Effective mass along ∇x from the ground state's density, in a face-centred cubic lattice with space group Fd3̄m

In the infinite continuum, H = −∇² + (∇²√ρ)/√ρ has ground state √ρ, where

ρ = 1 + 0.4 C₁ + 0.08 C₂
C₁ = sin(x + y) sin z + cos(x − y) cos z
C₂ = cos(3x + y + z) + cos(3x + y − z) + cos(3x − y + z) − cos(3x − y − z) + cyclic

For small k along ∇x the lowest band is φ|k|². Bound φ = m/m*, which is also a mean-field condensate's superfluid fraction at this density. “+ cyclic” adds the two images, under x → y → z → x, of all the terms before it in its sum.

Bounds are rounded outwards (lower ones down, upper ones up). Percentages come from the printed numbers.

For periodic u, the state √ρ exp(iκ(x + u)) has energy κ²J, where J = ⟨ρ|∇(x + u)|²⟩ is a mean over the cell. The best u is exact to order κ², so φ = min J. Subdividing the cell proves 0.11 ≤ ρ ≤ 1.89, so φ ≥ 0.11. By Cauchy–Schwarz, any conserved current also gives a lower bound. A uniform one gives φ ≥ 1/⟨1/ρ⟩ ≥ 0.83, and straight streamlines (Leggett) the mean of each line's harmonic mean, φ ≥ 0.84. At fixed x, ρ averages to 1, so no u(x) improves on φ ≤ 1.

Any u has a residual r = ∇·ρ∇(x + u), and correcting it would lower J by exactly ⟨r (−∇·ρ∇)⁻¹ r⟩. Replacing ρ there by its extremes puts the minimum between J − R/0.11 and J − R/1.89, where R = ⟨r (−∇²)⁻¹ r⟩. These 16 waves are needed, with −∇²f = tf:

wave | t | mean square
f₁ = cos(x + y) sin z − sin(x − y) cos z | 3 | 1/2
f₂ = sin(3x + y) cos z + cos(3x − y) sin z | 11 | 1/2
f₃ = sin(x + 3y) cos z − cos(x − 3y) sin z + cos(x + y) sin 3z + sin(x − y) cos 3z | 11 | 1
f₄ = cos 2x sin 2y + cos 2x sin 2z | 8 | 1/2
f₅ = sin 2x cos 2y cos 2z | 12 | 1/8
f₆ = sin 4x | 16 | 1/2
f₇ = sin 4y cos 2z + cos 2y sin 4z | 20 | 1/2
f₈ = sin 4x sin 2y sin 2z | 24 | 1/8
f₉ = cos 2x cos 4y sin 2z + cos 2x sin 2y cos 4z | 24 | 1/4
f₁₀ = sin 4x cos 4y + sin 4x cos 4z | 32 | 1/2
f₁₁ = cos 4x sin 4y cos 2z + cos 4x cos 2y sin 4z | 36 | 1/4
f₁₂ = sin 2x sin 4y sin 4z | 36 | 1/8
f₁₃ = cos 6x sin 2y + cos 6x sin 2z | 40 | 1/2
f₁₄ = cos 2x sin 6y + cos 2x sin 6z | 40 | 1/2
f₁₅ = sin 6x cos 2y cos 2z | 44 | 1/8
f₁₆ = sin 2x cos 6y cos 2z + sin 2x cos 2y cos 6z | 44 | 1/4

∇x·∇C₁ = f₁ and ∇x·∇C₂ = −6 f₂ − 2 f₃. So u = 0 has r = 0.4 f₁ − 0.48 f₂ − 0.16 f₃ and R = 0.4²×(1/2)/3 + 0.48²×(1/2)/11 + 0.16²×1/11 ≈ 0.03947, giving 0.641 ≤ φ ≤ 0.980, which gains nothing from below. Next vary u in f₁, f₂ and f₃.

−∇·(C₁∇f₁) = 2 f₄ − 3 f₅
−∇·(C₂∇f₁) = −2 f₅ − 4 f₆ + 6 f₇ − 8 f₈ + 8 f₉
−∇·(C₁∇f₂) = 4 f₄ + 5 f₅ + 6 f₆ + 8 f₈
−∇·(C₂∇f₂) = −4 f₄ + 12 f₅ − 24 f₈ + 12 f₉ + 16 f₁₀ + 18 f₁₁ + 20 f₁₃ + 22 f₁₅
−∇·(C₁∇f₃) = 4 f₄ + 10 f₅ + 7 f₇ − 8 f₉
−∇·(C₂∇f₃) = −24 f₈ + 12 f₉ + 16 f₁₀ + 18 f₁₁ − 36 f₁₂ + 20 f₁₄ + 22 f₁₆

With coefficients c₁, c₂ and c₃, J = 1 − 0.4 c₁ + 0.48 c₂ + 0.32 c₃ + 1.5 c₁² + 5.5 c₂² + 11 c₃². Near its minimum, u = 0.13 f₁ − 0.04 f₂ − 0.01 f₃ has J ≈ 0.9609 and
r = 0.01 f₁ − 0.04 f₂ − 0.05 f₃ − 0.0368 f₄ + 0.3352 f₅ + 0.1376 f₆ − 0.0344 f₇ + 0.1152 f₈ − 0.0672 f₉ + 0.064 f₁₀ + 0.072 f₁₁ − 0.0288 f₁₂ + 0.064 f₁₃ + 0.016 f₁₄ + 0.0704 f₁₅ + 0.0176 f₁₆.
Then R ≈ 0.00248 (its largest parts being 47% from f₅, 24% from f₆ and 9.2% from f₃), so 0.938 ≤ φ ≤ 0.960. The best u has the symmetry of ∇x·∇ρ, and all such waves up to a cutoff give:

symmetrized waves in u | J ≤ | φ ≥ | φ ≤ | width/(1 − φ) | time
4 with t ≤ 11 | 0.961 | 0.938 | 0.960 | 52% | 1 ms
9 with t ≤ 20 | 0.9582 | 0.9532 | 0.9579 | 11% | 0.9 ms
20 with t ≤ 36 | 0.9577 | 0.9558 | 0.9576 | 4.2% | 1 ms
46 with t ≤ 68 | 0.95737 | 0.95717 | 0.95736 | 0.45% | 1 ms
102 with t ≤ 120 | 0.957323 | 0.957301 | 0.957322 | 0.049% | 2 ms
228 with t ≤ 211 | 0.9573174 | 0.9573155 | 0.9573173 | 0.0042% | 5 ms
507 with t ≤ 363 | 0.95731687 | 0.95731678 | 0.95731687 | 0.00021% | 19 ms

So 1.04458620 ≤ m*/m ≤ 1.04458631. Second order in ρ − 1 gives 1 − 0.03947, which is provably too high, by about 7.5% of 1 − φ.

Changing the modulation gives:

ρ | second order | certified φ
1 + 0.2 C₁ + 0.04 C₂ | 0.9901 | [0.9899, 0.9900]
1 + 0.08 C₂ | 0.9872 | [0.9868, 0.9869]
1 + 0.4 C₁ | 0.9733 | [0.9722, 0.9723]